The one-dimensional soft-Coulomb model of [Li–He–H]²⁺

Four electrons on a continuous line repel by w(r) = 1/√(r² + 1), in atomic units. Fixed nuclei of charges 3, 2 and 1 at x = −2.5, 0.5 and 2.5 attract each with v(x) = −3/√((x + 2.5)² + 1) − 2/√((x − 0.5)² + 1) − 1/√((x − 2.5)² + 1). E is the lowest singlet, and E′ the lowest triplet. Nuclear repulsion is not included.

Bounds, including those on v, orbital energies and Onsager's cost, are rounded outwards (lower ones down, upper ones up). Gaps and the percentage recovered come from the printed numbers.

Cutting the line at ±11 with Neumann conditions can only lower E, and v ≥ −0.598 outside. With one, two, three or four electrons out there, their repulsion dropped and the rest bounded as below, the energy is at least −7.953 − 0.598 = −8.551, −5.918 − 2 × 0.598 = −7.114, −3.265 − 3 × 0.598 = −5.059 or −4 × 0.598 = −2.392. So a lower bound for |x| < 11 holds on the whole line, up to −8.551.

At the nuclei, v(−2.5) = −3 − 2/√10 − 1/√26 = −3.829, v(0.5) = −3/√10 − 2 − 1/√5 = −3.396 and v(2.5) = −3/√26 − 2/√5 − 1 = −2.483. Inside the cuts, orbitals 1 to 5 have energies of at least −3.265, −2.910, −2.325, −1.918, −1.503. Dropping w gives E ≥ −2 × 3.265 − 2 × 2.910 = −12.350.

Onsager: w is positive definite, so the four electrons with countercharges 1.7, 1.4 and 0.6 at −2.5, 0.5 and 2.5 have energy ≥ 0, self-terms included. In place of their repulsion, v becomes −1.3/√((x + 2.5)² + 1) − 0.6/√((x − 0.5)² + 1) − 0.4/√((x − 2.5)² + 1), at a cost of ½(4 + 1.7² + 1.4² + 0.6²)w(0) + 0.84w(2) + 2.38w(3) + 1.02w(5) ≤ 5.934. The new levels inside the cuts give E ≥ −2 × 1.221 − 2 × 0.927 − 5.934 = −10.230, recovering 73% of w's effect (about 2.89).

A preliminary trial state gives E ≤ −9.45. Bazley's inequality w ≥ P[P(w + c)⁻¹P]⁻¹P − c holds for any projection P and shift c > 0. If P keeps the orbital products with energy under the cutoff −9.45 + 6c, all others stay at or above −9.45, and a finite matrix gives the bound. Projected singly, the pairs in the orbitals (1,1,2,2), even or odd under exchange, would trade means for harmonic means:
pair | number | ⟨w⟩ | 1/⟨1/(w + 0.1)⟩ − 0.1
(1,1) even | 1 | 0.710 | 0.633
(1,2) odd | 3 | 0.485 − 0.102 ≈ 0.383 | 0.349
(1,2) even | 1 | 0.485 + 0.102 ≈ 0.587 | 0.485
(2,2) even | 1 | 0.629 | 0.511
First order is about −12.350 + 0.710 + 3 × 0.383 + 0.587 + 0.629 ≈ −9.275. The cutoff −8.85 keeps 94 singlets and gives −9.472. The best trial state's main configurations in the first eight orbitals have these uncertified weights.
orbitals | energy | in that matrix's lowest state | in the best trial state
(1,1,2,2) | −2 × 3.265 − 2 × 2.910 = −12.350 | 0.7979 | 0.7951
(1,1,2,3) | −2 × 3.265 − 2.910 − 2.325 = −11.765 | 0.0772 | 0.0777
(1,1,2,4) | −2 × 3.265 − 2.910 − 1.918 = −11.358 | 0.0636 | 0.0648
(1,2,2,3) | −3.265 − 2 × 2.910 − 2.325 = −11.410 | 0.0484 | 0.0475
(1,2,2,5) | −3.265 − 2 × 2.910 − 1.503 = −10.588 | 0.0026 | 0.0029
(1,2,2,4) | −3.265 − 2 × 2.910 − 1.918 = −11.003 | 0.0026 | 0.0027
(1,2,3,4) | −3.265 − 2.910 − 2.325 − 1.918 = −10.418 | 0.0012 | 0.0013
all others | – | 0.0065 | 0.0080

Rayleigh–Ritz with walls at ±11 gives upper bounds, and gaps are relative to w's effect, 2.89.
c | cutoff | Neumann states | lower | upper | gap | time
0.1 | −8.85 | 94 | −9.472 | −9.458 | 0.48% | 60 ms
0.3 | −7.65 | 292 | −9.4643 | −9.4600 | 0.15% | 0.12 s
0.5 | −6.45 | 744 | −9.4623 | −9.4604 | 0.066% | 0.32 s
So −9.4623 ≤ E ≤ −9.4604. The trial state has ⟨Σw⟩ ≈ 2.70 and largest natural occupations 1.992, 1.974, 0.025, 0.007, with 1.99, 1.48 and 0.53 electrons nearest to x = −2.5, 0.5 and 2.5.

The same method encloses the other state.
state | bound without w (inside the cuts) | main orbitals and weight | lower | upper | minus E
lowest triplet | −11.765 | (1,1,2,3), 66% | −9.0863 | −9.0844 | [0.3741, 0.3779]

Moving the three nuclei gives:
spacings | nuclear repulsion | that plus E | E′ − E
2, 1 | 2w(1) + 6w(2) + 3w(3) = 5.0462 | [−5.7006, −5.6982] | [0.5296, 0.5377]
2.5, 1.5 | 2w(1.5) + 6w(2.5) + 3w(4) = 4.0654 | [−5.9824, −5.9804] | [0.4582, 0.4651]
3, 2 | 2w(2) + 6w(3) + 3w(5) = 3.38014 | [−6.0822, −6.0802] | [0.3741, 0.3779]
3.5, 2.5 | 2w(2.5) + 6w(3.5) + 3w(6) = 2.8843 | [−6.1087, −6.1044] | [0.2955, 0.3042]
4.5, 3.5 | 2w(3.5) + 6w(4.5) + 3w(8) = 2.2231 | [−6.0963, −6.0916] | [0.2024, 0.2145]
So along this path the total has a local minimum between (3, 2) and (4.5, 3.5).